How low can the energy of XeF₂ go?

72 nonrelativistic electrons move in the continuum among 3 fixed point nuclei: one of charge 54 and two of charge 9. All Coulomb terms are included. E is the infimum of the ground-state energy, in hartrees, over all positions of the nuclei at which balls around them don't overlap, of radius 1.4 bohr for Xe and 1 bohr for F. Bound it by hand.

Final and intermediate bounds are rounded outwards (lower ones down, upper ones up) unless marked ≈, with the constant K rounded down. Gaps come from the printed bounds.

1. The united atom. Drop every repulsion, and give a nucleus of charge Z the share Z/72 of the kinetic energy. The Hamiltonian becomes an average of bare atoms of charge 72, whose shells fill as 2, 8, 18, 32, 12:
E ≥ −2592·(2 + 8/4 + 18/9 + 32/16 + 12/25) ≥ −21990.

2. The nearest nucleus. The potential is linear in each nuclear charge, so at worst each is 0 or 54. By Baxter's inequality the whole potential energy is at least −Σ 109/dᵢ, where dᵢ is electron i's distance from the nearest nucleus. The kinetic energy at density ρ is at least K∫ρ^(5/3) (Lieb–Thirring), with K = 2.23 (Frank, Hundertmark, Jex and Nam), and Kρ^(5/3) − Wρ ≥ −cW₊^(5/2) with c = 0.4(0.6/K)^(3/2). Here c ≤ 0.0559. For W = 109/d − 109/0.16, ∫W₊^(5/2) ≤ 3·(5π²/4)·109^(5/2)·√0.16 ≤ 1837000, so
E ≥ −0.0559·1837000 − 72·109/0.16 ≥ −151740.

3. Neutral balls. By Lieb and Oxford, Σ 1/rᵢⱼ averages at least the Hartree energy D less 1.68∫ρ^(4/3). Since 1.68ρ^(4/3) ≤ 0.1ρ^(5/3) + 0.84²ρ/0.1, that costs 0.84²·72/0.1 ≤ 508.1 and leaves K = 2.13, with c ≤ 0.0599. Replace D by its tangent at a set of spherical clouds, each of which screens one nucleus to W = Z(1 − r/R)²/r within a radius R that fits in its ball. By Newton's theorem the clouds' mutual energy cancels the nuclear repulsion. Each cloud's own energy is 2Z²/(3R), and ∫W^(5/2) = (2048π/693)Z^(5/2)√R.
Xe, with R = 0.47: 2·54²/(3·0.47) + 0.0599·(2048π/693)·54^(5/2)·√0.47 ≤ 12310
F, with R = 0.86: 2·9²/(3·0.86) + 0.0599·(2048π/693)·9^(5/2)·√0.86 ≤ 188.2
So E ≥ −12310 − 2·188.2 − 508.1 = −26389/2 ≥ −13200.

4. Separate atoms as the trial state. For this bound, take the fillings 1s² 2p⁶ 2s² 3d¹⁰ 3s² 3p⁶ 4f¹⁴ 4s² 4p⁶ 4d⁴ and 1s² 2p⁶ 2s¹, which needn't be the atom's own. Average over determinants and drop exchange. By Newton's theorem each pair repels by at most ⟨1/r⟩ of its later member, so each subshell sees a point charge Z* and can be hydrogenic. Within a nodeless one there is a further factor 1 − C(4n, 2n)/16ⁿ, at most 5/8 for 1s, 0.73 for 2p, 0.78 for 3d and 0.81 for 4f. Some combination of hydrogenic 3d and 4d is orthogonal to the 3d already chosen, and serves as 4d with energy at most −Z*²/32; likewise for 2s, 3s, 3p, 4s and 4p.
Xe 1s²: Z* = 54 − 5/16 = 53.6875, energy −2·53.6875²/2 ≤ −2882
Xe 2p⁶: Z* = 54 − 2 − 2.5·0.73 = 50.175, energy −6·50.175²/8 ≤ −1888
Xe 2s²: Z* = 54 − 8 − 0.5 = 45.5, energy −2·45.5²/8 ≤ −517
Xe 3d¹⁰: Z* = 54 − 10 − 4.5·0.78 = 40.49, energy −10·40.49²/18 ≤ −910
Xe 3s²: Z* = 54 − 20 − 0.5 = 33.5, energy −2·33.5²/18 ≤ −124
Xe 3p⁶: Z* = 54 − 22 − 2.5 = 29.5, energy −6·29.5²/18 ≤ −290
Xe 4f¹⁴: Z* = 54 − 28 − 6.5·0.81 = 20.735, energy −14·20.735²/32 ≤ −188
Xe 4s²: Z* = 54 − 42 − 0.5 = 11.5, energy −2·11.5²/32 ≤ −8.2
Xe 4p⁶: Z* = 54 − 44 − 2.5 = 7.5, energy −6·7.5²/32 ≤ −10
Xe 4d⁴: Z* = 54 − 50 − 1.5 = 2.5, energy −4·2.5²/32 ≤ −0.78
F 1s²: Z* = 9 − 5/16 = 8.6875, energy −2·8.6875²/2 ≤ −75.47
F 2p⁶: Z* = 9 − 2 − 2.5·0.73 = 5.175, energy −6·5.175²/8 ≤ −20.08
F 2s¹: Z* = 9 − 8 = 1, energy −1²/8 ≤ −0.12
Adding the atoms, E ≤ −6817.98 − 2·95.67 ≤ −7000.

Result: −13200 ≤ E ≤ −7000. Relative to the trial state's total binding, 7000, the gaps are 214% (united atom), 2068% (Baxter and Lieb–Thirring) and 88.6% (neutral balls). Step 1 isn't extensive: for 5 copies of XeF₂ the united atom gives −64800·(2 + 8/4 + 18/9 + 32/16 + 50/25 + 72/36 + 98/49 + 80/64) = −988200, below step 2's −758700.